Kerr modes with hopping on an infinite decorated chain of three sites per cell

The a are boson annihilation operators, with no limit on the numbers n = a†a. H is the sum of h over all shifts of the site numbers by multiples of 3. Enclose the ground-state energy per cell, e₀, for
  (a) h = −8a₁†a₁ − 8a₂†a₂ + 2a₃†a₃ + a₁†²a₁² + a₂†²a₂² + 3a₃†²a₃² − (4a₂†a₁ + 2a₃†a₁ + 3a₄†a₁ + 3a₁² + 2a₃†a₂ + 3a₅†a₃ + h.c.)
  (b) h = −2a₁†a₁ − 2a₂†a₂ − 2a₃†a₃ + 2a₁†²a₁² + 2a₂†²a₂² + 3a₃†²a₃² − (4a₂†a₁ + 4a₃†a₁ + 4a₄†a₁ + 8a₁² + 6a₃†a₂ + 12a₂² + 2a₅†a₃ + 8a₃² + h.c.)
  (c) h = −4a₁†a₁ + a₂†a₂ − 4a₃†a₃ + 2a₁†²a₁² + a₂†²a₂² + 2a₃†²a₃² − (3a₂†a₁ + a₃†a₁ + 3a₄†a₁ + 12a₁² + a₃†a₂ + 6a₅†a₃ + 12a₃² + h.c.)
  (d) h = 2a₁†a₁ − 8a₂†a₂ + a₃†a₃ + a₁†²a₁² + a₂†²a₂² + a₃†²a₃² − (2a₂†a₁ + 2a₃†a₁ + a₄†a₁ + 2a₁² + a₃†a₂ + 2a₂² + 6a₅†a₃ + h.c.)

Bounds are rounded outwards (lower ones down, upper ones up). Percentages come from the rounded numbers as printed.

(a) With |A|² = A†A, put each term that changes the n's into a square:
  (1/3)|3a₁ − 4a₂|² = 3a₁†a₁ + (16/3)a₂†a₂ − (4a₂†a₁ + h.c.)
  |a₁ − 2a₃|² = a₁†a₁ + 4a₃†a₃ − (2a₃†a₁ + h.c.)
  3|a₁ − a₄|² = 3a₁†a₁ + 3a₄†a₄ − (3a₄†a₁ + h.c.)
  |a₂ − 2a₃|² = a₂†a₂ + 4a₃†a₃ − (2a₃†a₂ + h.c.)
  (3/2)|2a₃ − a₅|² = 6a₃†a₃ + (3/2)a₅†a₅ − (3a₅†a₃ + h.c.)
  (1/4)|−12 + a₁²|² = 36 + (1/4)a₁†²a₁² − (3a₁² + h.c.)
Since a†²a² = n(n − 1), what is left, up to shifts, is −36 and a function of each whole number n:
  (3/4)n₁(n₁ − 1) − 18n₁ ≥ −117, at n₁ = 12
  n₂(n₂ − 1) − (95/6)n₂ ≥ −212/3, at n₂ = 8
  3n₃(n₃ − 1) − 12n₃ ≥ −18, at n₃ = 2
The squares are nonnegative, so adding all this gives e₀ ≥ −725/3 ≥ −241.6667.

For an upper bound, take coherent states with α = (3.5, 3, 1.5) in every cell, which replace each a and a† by its α. Then ⟨h⟩ = −8·12.25 − 8·9 + 2·2.25 + 150.0625 + 81 + 3·5.0625 − 8·10.5 − 4·5.25 − 6·12.25 − 6·12.25 − 4·4.5 − 6·4.5 = −216.25.

Hence −241.6667 ≤ e₀ ≤ −216.25, a gap of 12% of the trial energy's depth below the vacuum (at 0).

(b) Take
  4|a₁ − a₂|² = 4a₁†a₁ + 4a₂†a₂ − (4a₂†a₁ + h.c.)
  (1/3)|3a₁ − 4a₃|² = 3a₁†a₁ + (16/3)a₃†a₃ − (4a₃†a₁ + h.c.)
  4|a₁ − a₄|² = 4a₁†a₁ + 4a₄†a₄ − (4a₄†a₁ + h.c.)
  (1/2)|3a₂ − 4a₃|² = (9/2)a₂†a₂ + 8a₃†a₃ − (6a₃†a₂ + h.c.)
  (1/6)|4a₃ − 3a₅|² = (8/3)a₃†a₃ + (3/2)a₅†a₅ − (2a₅†a₃ + h.c.)
  |−8 + a₁²|² = 64 + a₁†²a₁² − (8a₁² + h.c.)
  (4/3)|−9 + a₂²|² = 108 + (4/3)a₂†²a₂² − (12a₂² + h.c.)
  (4/3)|−6 + a₃²|² = 48 + (4/3)a₃†²a₃² − (8a₃² + h.c.)
What is left, up to shifts, is −220 and
  n₁(n₁ − 1) − 17n₁ ≥ −81, at n₁ = 9
  (2/3)n₂(n₂ − 1) − 12n₂ ≥ −60, at n₂ = 9
  (5/3)n₃(n₃ − 1) − 18n₃ ≥ −58, at n₃ = 6
So e₀ ≥ −419.

For an upper bound, take coherent states with α = (3, 3, 2.5) in every cell. Then ⟨h⟩ = −2·9 − 2·9 − 2·6.25 + 2·81 + 2·81 + 3·39.0625 − 8·9 − 8·7.5 − 8·9 − 16·9 − 12·7.5 − 24·9 − 4·7.5 − 16·6.25 = −391.3125.

Hence −419 ≤ e₀ ≤ −391.3125, a gap of 7.1% of the trial energy's depth below the vacuum (at 0).

(c) Take
  (1/4)|3a₁ − 4a₂|² = (9/4)a₁†a₁ + 4a₂†a₂ − (3a₂†a₁ + h.c.)
  |a₁ − a₃|² = a₁†a₁ + a₃†a₃ − (a₃†a₁ + h.c.)
  3|a₁ − a₄|² = 3a₁†a₁ + 3a₄†a₄ − (3a₄†a₁ + h.c.)
  |a₂ − a₃|² = a₂†a₂ + a₃†a₃ − (a₃†a₂ + h.c.)
  (1/2)|3a₃ − 4a₅|² = (9/2)a₃†a₃ + 8a₅†a₅ − (6a₅†a₃ + h.c.)
  (4/3)|−9 + a₁²|² = 108 + (4/3)a₁†²a₁² − (12a₁² + h.c.)
  (4/3)|−9 + a₃²|² = 108 + (4/3)a₃†²a₃² − (12a₃² + h.c.)
What is left, up to shifts, is −216 and
  (2/3)n₁(n₁ − 1) − (53/4)n₁ ≥ −145/2, at n₁ = 10
  n₂(n₂ − 1) − 12n₂ ≥ −42, at n₂ = 6
  (2/3)n₃(n₃ − 1) − (21/2)n₃ ≥ −140/3, at n₃ = 8
So e₀ ≥ −2263/6 ≥ −377.1667.

For an upper bound, take coherent states with α = (3, 2.5, 3) in every cell. Then ⟨h⟩ = −4·9 + 6.25 − 4·9 + 2·81 + 39.0625 + 2·81 − 6·7.5 − 2·9 − 6·9 − 24·9 − 2·7.5 − 12·7.5 − 24·9 = −356.6875.

Hence −377.1667 ≤ e₀ ≤ −356.6875, a gap of 5.7% of the trial energy's depth below the vacuum (at 0).

(d) Take
  (1/3)|3a₁ − 2a₂|² = 3a₁†a₁ + (4/3)a₂†a₂ − (2a₂†a₁ + h.c.)
  2|a₁ − a₃|² = 2a₁†a₁ + 2a₃†a₃ − (2a₃†a₁ + h.c.)
  |a₁ − a₄|² = a₁†a₁ + a₄†a₄ − (a₄†a₁ + h.c.)
  (1/12)|3a₂ − 4a₃|² = (3/4)a₂†a₂ + (4/3)a₃†a₃ − (a₃†a₂ + h.c.)
  (1/2)|4a₃ − 3a₅|² = 8a₃†a₃ + (9/2)a₅†a₅ − (6a₅†a₃ + h.c.)
  (1/2)|−4 + a₁²|² = 8 + (1/2)a₁†²a₁² − (2a₁² + h.c.)
  (2/9)|−9 + a₂²|² = 18 + (2/9)a₂†²a₂² − (2a₂² + h.c.)
What is left, up to shifts, is −26 and
  (1/2)n₁(n₁ − 1) − 5n₁ ≥ −15, at n₁ = 5
  (7/9)n₂(n₂ − 1) − (175/12)n₂ ≥ −455/6, at n₂ = 10
  n₃(n₃ − 1) − (31/3)n₃ ≥ −32, at n₃ = 6
So e₀ ≥ −893/6 ≥ −148.8334.

For an upper bound, take coherent states with α = (2.2, 3, 2.2) in every cell. Then ⟨h⟩ = 2·4.84 − 8·9 + 4.84 + 23.4256 + 81 + 23.4256 − 4·6.6 − 4·4.84 − 2·4.84 − 4·4.84 − 2·6.6 − 4·9 − 12·6.6 = −132.8288.

Hence −148.8334 ≤ e₀ ≤ −132.8288, a gap of 12% of the trial energy's depth below the vacuum (at 0).